Weighted clusters for the SU(4) Heisenberg model on the J₁–J₂ honeycomb lattice, J = (1, 0.3)

SU(4) spins, each with four colours, sit on the infinite J₁–J₂ honeycomb lattice. Its 2D cell has two sites (A1, A2), and A2(−1,0) is A2 shifted by (−1,0) cells. Each cell's nine bonds form two symmetry classes:
class 1, J₁ = 1: A1–A2, A1–A2(−1,0), A1–A2(0,−1) (first neighbours, making a connected net)
class 2, J₂ = 0.3: A1–A1(1,0), A1–A1(0,1), A1–A1(1,−1), A2–A2(1,0), A2–A2(0,1), A2–A2(1,−1) (second neighbours, making separate nets)
H = Σ J Pᵢⱼ counts each bond once. Pᵢⱼ swaps two sites' colours. Bound the ground-state energy per site, e.

Bounds are rounded outwards (lower ones down, upper ones up), and a tiny safety margin can shift even round values. Gaps and percentages come from the printed numbers.

Let p₁, p₂ be the means of ⟨P⟩ over each class. Then e = 1.5 p₁ + 0.9 p₂. The contents of Young diagrams with at most four rows show 3p₁ + p₂ ≥ −3 on a four-arm star (A1, A2, A1(1,0), A2(−1,0), A2(0,−1)) and 3p₁ + 6p₂ ≥ −3 on a nine-arm star. Multiplying by 0.42 and 0.08 and summing gives e ≥ −1.5000.

Any state bounds e from above. These repeat a unit along the given cell vectors, perhaps with commuting or disjoint gates on top, so that interval arithmetic can evaluate them on the infinite lattice.
optimized unit | repeated by | e ≤
eight unentangled spins | (2,0) (0,2) | 10⁻⁶
two 8-site clusters | (2,0) (2,−4) | −0.7052
two 8-site clusters joined by six 2-site gates | (2,0) (2,−4) | −0.7305

For Anderson's cluster bound, spread one cell's total couplings, 3 for p₁ and 1.8 for p₂, over the matching terms in a cluster, to make an operator W. Averaged over its symmetry copies, ⟨W⟩ = 2e in the ground state, so e ≥ λ/2 for its lowest eigenvalue λ. The weights can be tuned, and other terms added with weights that cancel over equivalent places, since neither changes that average. These are five of 38 clusters tried with tuned weights, each the best trade-off of bound and simplicity in its size range, except IV, picked as a weaker contrast:
I, A1 with four of its nine neighbours: A1, A2(−1,0), A2(0,−1), A1(−1,0), A1(0,−1)
II, A1 with five of its nine neighbours and one further site: A1, A2, A2(−1,0), A2(0,−1), A1(−1,0), A1(0,−1), A2(−1,−1)
III, A1 with seven of its nine neighbours: A1, A2, A2(−1,0), A2(0,−1), A1(−1,0), A1(0,−1), A1(1,−1), A1(−1,1)
IV, a class-1 bond with four of its twelve neighbours and two further sites: A1, A2, A1(−1,0), A1(0,−1), A2(1,0), A2(0,1), A1(1,1), A2(−1,−1)
V, A1 with its nine neighbours: A1, A2, A2(−1,0), A2(0,−1), A1(1,0), A1(−1,0), A1(0,1), A1(0,−1), A1(1,−1), A1(−1,1)

The table has certified lower bounds on e, with the number of free weights in brackets. The gap is from a row's best bound to the best trial state's energy, relative to 1.3305, that state's depth below the infinite-temperature energy 0.6.
cluster | sites | bonds by class | equal weights | tuned weights | added pair terms | added three-site terms | gap | seconds
I | 5 | 4+4 | −1.6575 | −1.5251 (3) | none free | −1.5251 (6) | 60% | 0.1
II | 7 | 7+8 | −1.4878 | −1.2978 (7) | −1.2978 (8) | −1.2903 (19) | 42% | 0.8
III | 8 | 7+10 | −1.4773 | −1.1844 (8) | −1.1761 (10) | −1.1496 (26) | 31% | 1
IV | 8 | 5+6 | −2.1409 | −1.8535 (2) | none free | none free | 84% | 0.3
V | 10 | 9+15 | −1.4032 | −1.0886 (4) | none free | not run | 27% | 3
On V, tuned weights close 47% of the gap from −1.4032 and added pair terms none. The 7 sites of II beat the 8 of IV by 0.5632.

Number the sites of V from 1 to 10. Each row's terms share its weight evenly.
for | terms | equal weight | mean in a ground state of that W | tuned weight
p₁ | 1–2, 1–3, 1–4 | 1 | −0.482 | 2.555
p₁ | 2–5, 2–7, 3–6, 3–10, 4–8, 4–9 | 2 | −0.949 | 0.445
p₂ | 1–5, 1–6, 1–7, 1–8, 1–9, 1–10 | 0.72 | −0.240 | 1.955
p₂ | 2–3, 2–4, 3–4 | 0.36 | 0.158 | −0.189
p₂ | 5–7, 6–10, 8–9 | 0.36 | −0.972 | −0.014
p₂ | 5–9, 6–8, 7–10 | 0.36 | 0.108 | 0.048
Equal weights let p₂ be −0.972 on 5–7 but 0.158 on the equivalent 2–3. Tuning gives these two terms the weights −0.0047 and −0.063, and both means become −0.120 in a mixture of the tuned W's lowest states. For the Young diagrams [6,2,1,1], [3,3,3,1], [4,4,1,1], [5,2,2,1], [5,3,1,1], W's lowest levels are −2.1774, −2.1772, −2.1772, −2.1713, −2.1701, and no other sector goes below the least of them. With these rounded weights, interval Cholesky factorization proves W ≥ −2.1775, so e ≥ −1.0888. The table's −1.0886 comes from a separate certificate, with the weights tuned to seven decimals.

The best lower bound is the table's entry for V with tuned weights, whose certificate isn't printed. So −1.0886 ≤ e ≤ −0.7305, which is 0.7305 to 1.0886 below the unentangled state's 0.
uncertified mean | optimum of cluster V | best trial state | difference × coefficient in e
p₁ | −0.6536 | −0.4999 | 0.2306
p₂ | −0.1201 | 0.0214 | 0.1274
The last column adds up to 0.3580, which differs from cluster V's gap of 0.3581 owing to rounding.

Retuning cluster III, without added terms, at other values of J₂ gives these bounds, beside its uncertified means:
J₂ | e ≥ | p₁ | p₂
−0.3 | −1.2896 | −0.29 | 0.94
−0.1 | −1.0089 | −0.69 | −0.09
0.1 | −1.0803 | −0.69 | −0.15
0.5 | −1.3319 | −0.59 | −0.30
0.7 | −1.5441 | −0.39 | −0.46
1.1 | −2.2315 | −0.09 | −0.63
Used as a trial state at another J₂, the original ground state has energy e + (3p₂)(J₂ − 0.3), which can't be below that row's bound. Since e ≤ −0.7305, J₂ = 1.1 gives p₂ ≥ (−2.2315 + 0.7305)/2.4 ≥ −0.626 and J₂ = −0.1 gives p₂ ≤ (−1.0089 + 0.7305)/(−1.2) ≤ 0.232.